Necessary and sufficient conditions for the Hulthén potential to bind in two dimensions

In the continuum in two dimensions, H = −∇² − g v(r) (ħ = 1, mass ½), with v(r) = 1/(e^r − 1). For angular momenta m = 1, 2, 4, 5, 6, 7 and 8, bound the coupling at which the first bound state appears.

Bounds and their coefficients are rounded outwards (lower bounds down, sufficient couplings up). The table of lower bounds and the errors come from the printed numbers.

With t = ln r and λ = m, a sector binds exactly when some w(t), which stands for the radial function, has ∫(w′² + λ²w²) dt < g∫q w² dt, where q = r²v. Hölder's inequality and the sharp Sobolev inequality on the line then require g^p I(p) ≥ C(2λ)^(2p−1), with I(p) = ∫q^p dt and C = p^p Γ(p)²/((p − 1)^(p−1) Γ(2p)) (Glaser–Martin–Grosse–Thirring). p = 1 is Bargmann's condition.

I(1) = ∫ r/(e^r − 1) dr = π²/6 ≈ 1.64493, so g ≥ 1.2158λ
I(5/4) = ∫ r^(3/2) (1/(e^r − 1))^(5/4) dr ≈ 1.29571, so g ≥ 2.0958λ^(6/5)
I(3/2) = ∫ r²(1/(e^r − 1))^(3/2) dr ≈ 1.04771, so g ≥ 2.4756λ^(4/3)
I(2) = ∫ r³/(e^r − 1)² dr ≈ 0.718402, so g ≥ 2.7246λ^(3/2)
I(3) = ∫ r⁵/(e^r − 1)³ dr ≈ 0.373566, so g ≥ 2.6811λ^(5/3)
I(4) = ∫ r⁷/(e^r − 1)⁴ dr ≈ 0.207730, so g ≥ 2.5416λ^(7/4)
I(6) = ∫ r¹¹/(e^r − 1)⁶ dr ≈ 0.0705205, so g ≥ 2.3212λ^(11/6)
p → ∞ is Hardy's bound. q peaks at r ≈ 1.59, where dq/dr = 2r/(e^r − 1) − r²e^r/(e^r − 1)² vanishes, and q ≤ 0.64762 gives g ≥ 1.5441λ².

The resulting lower bounds on g are:
m | p = 1 | 5/4 | 3/2 | 2 | 3 | 4 | 6 | ∞
1 | 1.21 | 2.09 | 2.47 | 2.724 | 2.681 | 2.54 | 2.32 | 1.54
2 | 2.43 | 4.81 | 6.23 | 7.70 | 8.511 | 8.548 | 8.27 | 6.17
4 | 4.86 | 11.0 | 15.7 | 21.7 | 27.0 | 28.75 | 29.477 | 24.7
5 | 6.07 | 14.4 | 21.1 | 30.4 | 39.1 | 42.4 | 44.37 | 38.6
6 | 7.29 | 17.9 | 26.9 | 40.0 | 53.1 | 58.4 | 61.99 | 55.5
7 | 8.51 | 21.6 | 33.1 | 50.4 | 68.6 | 76.5 | 82.2 | 75.6
8 | 9.72 | 25.4 | 39.6 | 61.6 | 85.7 | 96.7 | 105.0 | 98.8

Any trial w gives a sufficient coupling, the left side's integral over the right's. Calogero's has a kink at r = R, and the Sobolev optimizers are smooth.
m = 1: min(r/R, R/r) with R = 1.4 gives 2/0.53442, or 3.75. sech(ln(r/1.3)) gives (8/3)/0.956731, or 2.788.
m = 2: min(r/R, R/r)² with R = 1.5 gives 4/0.30360, or 13.18. sech³(2 ln(r/1.3)/3) gives (256/35)/0.845315, or 8.653.
m = 4: min(r/R, R/r)⁴ with R = 1.6 gives 8/0.15899, or 50.4. sech⁵(4 ln(r/1.5)/5) gives (4096/231)/0.599670, or 29.569.
m = 5: min(r/R, R/r)⁵ with R = 1.6 gives 10/0.12801, or 78.2. sech⁵(ln(r/1.5)) gives (5120/231)/0.495002, or 44.78.
m = 6: min(r/R, R/r)⁶ with R = 1.6 gives 12/0.10705, or 112.1. sech⁸(3 ln(r/1.5)/4) gives (393216/12155)/0.514818, or 62.839.
m = 7: min(r/R, R/r)⁷ with R = 1.6 gives 14/0.091957, or 152.3. sech⁸(7 ln(r/1.5)/8) gives (458752/12155)/0.448561, or 84.140.
m = 8: min(r/R, R/r)⁸ with R = 1.6 gives 16/0.080576, or 199. sech⁸(ln(r/1.5)) gives (524288/12155)/0.396762, or 108.72.

A validated node count gives the true thresholds, and relative errors are measured from the middle of its interval. The table has them for the better upper bound and for the best finite p above. Its last columns share out the latter's loss, unless that is negligible, between the two inequalities, in the true state (uncertified).
m | between | upper bound's error | p | its error | Hölder's share | Sobolev's
1 | 2.7695 and 2.7696 | 0.67% | 2 | 1.6% | 72% | 28%
2 | 8.6107 and 8.6108 | 0.49% | 4 | 0.73% | 66% | 34%
4 | 29.5344 and 29.5345 | 0.12% | 6 | 0.19% | 71% | 29%
5 | 44.624 and 44.625 | 0.35% | 6 | 0.57% | 60% | 40%
6 | 62.8020 and 62.8021 | 0.059% | 6 | 1.3% | 56% | 44%
7 | 84.0671 and 84.0672 | 0.087% | 6 | 2.2% | 55% | 45%
8 | 108.420 and 108.421 | 0.28% | 6 | 3.2% | 54% | 46%